Ground state of 6 logarithmic charges on the interval (−1, 1) beside 3 fixed charges

6 classical unit charges move on the interval (−1, 1), with the pair energy −ln|x − x′|. Each also has the energy U(x) = −(3/2) ln|x + 1| − (1/2) ln|x| − 5 ln|x − 1|, from a charge 3/2 fixed at −1, a charge 1/2 fixed at 0 and a charge 5 fixed at 1. Find the lowest energy E₀, and how many charges lie on each side of 0.

Bounds, including the cost of any other n, are rounded outwards (lower ones down, upper ones up). Gaps come from the printed bounds.

With the order fixed, and the number n of charges left of 0, every term is convex, so the energy lies above its tangent plane and a stationary point is that sector's minimum. Following Stieltjes, let y = Π(x − x_i). The force on x_i from the other mobile charges is y″/(2y′), and must equal U′ = −(3/2)/(x + 1) − (1/2)/x − 5/(x − 1). So (x³ − x)y″ + (14x² + 7x − 1)y′ vanishes at all 6 zeros of y, and is a multiple of y. The leading power fixes the factor as 114x + λ, with λ still free.

Moving 114xy to the left leaves a tridiagonal eigenvalue problem for λ:
1 ↦ −114x
x ↦ −100x² + 7x − 1
x² ↦ −84x³ + 14x² − 4x
x³ ↦ −66x⁴ + 21x³ − 9x²
x⁴ ↦ −46x⁵ + 28x⁴ − 16x³
x⁵ ↦ −24x⁶ + 35x⁵ − 25x⁴
x⁶ ↦ 42x⁶ − 36x⁵
The leading minors of λ minus this matrix, by the three-term recursion, are
λ
λ² − 7λ − 114
λ³ − 21λ² − 416λ + 1596
λ⁴ − 42λ³ − 731λ² + 15624λ + 52668
λ⁵ − 70λ⁴ − 611λ³ + 58268λ² + 54492λ − 3160080
λ⁶ − 105λ⁵ + 689λ⁴ + 127953λ³ − 1144238λ² − 23034900λ + 50034600
λ⁷ − 147λ⁶ + 4235λ⁵ + 159495λ⁴ − 5990360λ³ − 25320456λ² + 970419312λ + 628855920

The last has 7 real roots. Each gives a y with a different n, as isolating its zeros in interval arithmetic shows, so every sector is covered. Σx and E use the unrounded zeros.
λ | Σx | zeros | n | E, at least
−30.553 | −3.023 | −0.92, −0.792, −0.621, −0.421, −0.217, −0.051 | 6 | 15.8836
−13.461 | −2.311 | −0.911, −0.767, −0.573, −0.345, −0.112, 0.397 | 5 | 13.1501
−0.639 | −1.777 | −0.902, −0.743, −0.526, −0.262, 0.185, 0.472 | 4 | 12.659618
14.193 | −1.159 | −0.889, −0.707, −0.449, 0.074, 0.282, 0.531 | 3 | 14.0950
34.038 | −0.332 | −0.865, −0.633, 0.038, 0.174, 0.368, 0.587 | 2 | 18.0239
57.946 | 0.664 | −0.814, 0.023, 0.116, 0.262, 0.441, 0.636 | 1 | 25.0827
85.476 | 1.811 | 0.016, 0.083, 0.194, 0.338, 0.503, 0.678 | 0 | 35.9022
Each sector attains its E, so 12.659618 ≤ E₀ ≤ 12.659619, with n = 4. Any other n costs at least 0.49 more. For n = 4, y ≈ x⁶ + 1.777x⁵ + 0.5939x⁴ − 0.4153x³ − 0.2201x² + 0.005156x + 0.008068.

Cluster bounds, for comparison. Averaging over all subsets of m charges, E is 30/(m(m − 1)) times the mean energy of a subset in the weaker field tU, with t = (m − 1)/5. The same equation gives a subset's minimum. The last column is the gap per pair, relative to the unit coupling.
m | t | best positions | minimum | factor | lower bound | gap
2 | 1/5 | −0.809, 0.309 | 0.21980 | 15 | 3.297 | 62%
3 | 2/5 | −0.861, −0.408, 0.359 | 1.54974 | 5 | 7.748 | 33%
4 | 3/5 | −0.886, −0.613, −0.234, 0.382 | 4.08874 | 5/2 | 10.221 | 16%
5 | 4/5 | −0.901, −0.711, −0.449, −0.153, 0.392 | 7.93632 | 3/2 | 11.904 | 5.0%